The saturation field of the spin-3/2 Heisenberg J₁–J₂ chain with biquadratic and bicubic exchange

Each site n ∈ ℤ has a spin Sₙ of length 3/2 (ħ = 1), and

H = H₀ − h Sᶻ_total, with H₀ = Σₙ [Sₙ·Sₙ₊₁ + 0.5 Sₙ·Sₙ₊₂ − 0.1 (Sₙ·Sₙ₊₁)² − 0.05 (Sₙ·Sₙ₊₂)² + 0.02 (Sₙ·Sₙ₊₁)³].

Bracket h_sat, the least h at which the polarized state is a ground state.

Bounds and percentage ranges are rounded outwards (lower ends down, upper ends up), but values after ≈ are rounded to the nearest. Excesses come from the printed numbers.

The polarized state has ⟨H₀⟩ = 9/4 + 0.5 × 9/4 − 0.1 × 81/16 − 0.05 × 81/16 + 0.02 × 729/64 = 9099/3200 per site. A magnon (one spin lowered by a step) of momentum k costs h + T(k), with T(k) = −4.06125 + 2.78625 cos k + 1.275 cos 2k.

With u = cos k, h + T = h + 2.55u² + (2229/800)u − 4269/800. This is h at k = 0 and h − 5.5725 at k = π. Over all k, the largest root in h occurs at k ≈ 0.684π. Below it a magnon lowers the energy, so h_sat ≥ h₁ = 13267827/2176000 ≈ 6.09735.

N magnons that change H₀ by E prove h_sat ≥ −E/N. A site named twice is lowered twice. On Bloch sums of the magnon pairs S₁S₁, S₁S₂, S₁S₃ and S₁S₄ with momentum 0, H₀ changes by [[−10.2225, 2.3575√3, 1.05√3, 0], [2.3575√3, −6.41875, 2.78625, 1.275], [1.05√3, 2.78625, −7.8975, 2.78625], [0, 1.275, 2.78625, −8.1225]], with lowest level at most −12.9795, so h_sat ≥ 6.4897, above h₁. Each row below limits the span from the first magnon to the last, in sites, which cramps the larger N.

N | greatest span | states | momentum | mean span | h_sat ≥ | above h₁?
2 | 48 | 49 | 0 | 0.6 | 6.5205 | yes
3 | 24 | 325 | 0.7π | 4.0 | 6.4044 | yes
4 | 12 | 454 | 0 | 7.0 | 6.4714 | yes
5 | 8 | 478 | 0.76π | 5.5 | 6.3458 | yes
6 | 6 | 392 | 0 | 4.6 | 6.2124 | yes

The two magnons favour S₁S₁ (64%), S₁S₂ (24%) and S₁S₄ (8.2%), with the rest spread over other configurations.

From above, H is the sum of the translates of

K = (1/2) (S₁·S₂ + S₂·S₃ + S₁·S₃) − (1/20) [(S₁·S₂)² + (S₂·S₃)² + (S₁·S₃)²] + (1/100) [(S₁·S₂)³ + (S₂·S₃)³] − h[(1/3) (Sᶻ₁ + Sᶻ₂ + Sᶻ₃)],

whose polarized state lies below all its states with 1, 2, 3 and 4 magnons beyond h ≈ 6.269, 6.8811, 6.721 and 5.040 respectively (no larger number needs more than the highest of these), so h_sat ≤ 6.882. Longer runs of sites, and added terms that cancel between translates, give these upper bounds:

cluster | equal shares | best terms added | excess over 6.5205 | time
S₁S₂S₃ | 6.882 | 6.81501 | 4.5% | 0.2 s
S₁…S₄ | 7.555 | 6.651 | 2.0% | 0.3 s

So 6.5205 ≤ h_sat ≤ 6.651, which exceeds h₁ by 6.9 to 9.1%. The lower bound comes from the row with N = 2 and greatest span 48, and the upper from the row S₁…S₄, by separate certificates that are not printed.

With coupling g on (Sₙ·Sₙ₊₁)³, and 2, 3 and 4 magnons kept within spans of only 32, 16 and 10 sites, which can understate or hide their binding:

g | h₁ | reached at | from 2 to 4 magnons | best upper bound on S₁…S₄
0.01 | 51493347/8704000 ≈ 5.9161 | k ≈ 0.675π | 6.2686 (N = 2) | 6.3961
0.03 | 54673083/8704000 ≈ 6.2814 | k ≈ 0.693π | 6.7774 (N = 2) | 6.9098
0.04 | 3518667/544000 ≈ 6.4681 | k ≈ 0.702π | 7.0385 (N = 2) | 7.1745
0.06 | 14905323/2176000 ≈ 6.8499 | k ≈ 0.721π | 7.7229 (N = 3) | 7.8180
0.08 | 984987/136000 ≈ 7.2426 | k ≈ 0.740π | 8.4421 (N = 3) | 8.5244